The mixture A₄B₄ in a one-dimensional trap, with contact forces

Four bosons A of mass 1 and four bosons B of mass 1 move in ℝ, each with p²/2m + ½mx² (ħ = ω = 1). A pair at distance r has V = 0.25δ(r) for AA, V = −0.5δ(r) for AB and V = 0.5δ(r) for BB. E is the ground-state energy.

Bounds, including those on the pairs' levels, are rounded outwards (lower ones down, upper ones up). The gap and percentages come from the printed numbers.

The total mass is 4 + 4 = 8. Post's identity makes H − 1/2 a sum of pair terms ½wp² + ½kr² + V, with k = mm′/8 and w = (m + m′)²/(8mm′). For gδ(r) the lowest level is η√(wk), where 2Γ(¾ − η/2)/Γ(¼ − η/2) = −γ and γ = g/(w³k)^¼.
pair | number | k | w | √(wk) | γ | η | level ≥
AA | 6 | 1/8 | 1/2 | 0.2500 | 0.7071 | 0.8067 | 0.2016
AB | 16 | 1/8 | 1/2 | 0.2500 | −1.4142 | −0.8993 | −0.2249
BB | 6 | 1/8 | 1/2 | 0.2500 | 1.414 | 0.9874 | 0.2468
So E ≥ 0.5 + 6 × 0.2016 − 16 × 0.2249 + 6 × 0.2468 = −0.4080.

The internal kinetic energy of A₄ and B₄ can be reshared, since any normalized mix of pᵢ − P/N, pⱼ − P′/N′ and two species' relative momentum is conjugate to r, with P and P′ their total momenta. A share s from N bosons of total mass M gives like pairs w = 4s/M, and n unlike pairs √w = Σ√(s(N − 1)²/Mn) + √((M + M′)²/8MM′n). A gives 0.15 (was 1/2) to AA and 0.85 (was 1/2) to AB; B gives 0.79 (was 1/2) to AB and 0.21 (was 1/2) to BB (20 ms to optimize).
pair | w, rounded down | √(wk) | γ | η | level ≥
AA | 0.15 × 1 ≥ 0.15000 | 0.1369 | 1.7444 | 1.0461 | 0.1432
AB | [√(0.85 × 9/64) + √(0.79 × 9/64) + √(1/32)]² ≥ 0.73242 | 0.3026 | −1.0621 | −0.4170 | −0.1262
BB | 0.21 × 1 ≥ 0.21000 | 0.1620 | 2.7107 | 1.1639 | 0.1885
Now E ≥ 0.5 + 6 × 0.1432 − 16 × 0.1262 + 6 × 0.1885 = 0.4710.

From above take exp(−½Σar²), with a = 0.088 for AA, 0.23 for AB and 0.049 for BB. A pair has ⟨r²⟩ = (1/2)R and ⟨δ⟩ = 1/√(πR), where R is its resistance in a network of conductances a. Modes within A have stiffness 4 × 0.088 + 4 × 0.23 = 1.272 and within B have stiffness 4 × 0.23 + 4 × 0.049 = 1.116. Energies are rounded up.
pair | R | (1/4)a(1/m + 1/m′) | (1/4)kR | ⟨V⟩ | all such pairs
AA | 2/1.272 ≈ 1.572 | 0.0440 | 0.0492 | 0.1125 | 1.2342
AB | (3/4)/1.272 + (3/4)/1.116 + 1/3.680 ≈ 1.533 | 0.1150 | 0.0480 | −0.2278 | −1.0368
BB | 2/1.116 ≈ 1.7921 | 0.0245 | 0.0561 | 0.2108 | 1.7484
With the centre of mass, E ≤ 2.4458.

So 0.4710 ≤ E ≤ 2.4458. The gap 1.9748 is 35% of the trial state's Σ|⟨V⟩| = 5.58, and resharing closed 31% of Post's. Gaussians of the unrounded widths overshoot the reshared levels by totals of 0.2541 for AA, 1.0530 for AB and 0.6462 for BB, leaving 0.0215 for the trial state's extra kinetic energy and rounding. Attraction wins, as E is below the free 4.

Changing only AB gives:
V for AB | A's share to AB | Post | reshared | upper
0.5δ(r) | 0.58 | 7.139 | 7.145 | 8.318
−0.25δ(r) | 0.73 | 3.070 | 3.212 | 4.150
−δ(r) | 0.949 | −12.688 | −7.646 | −1.868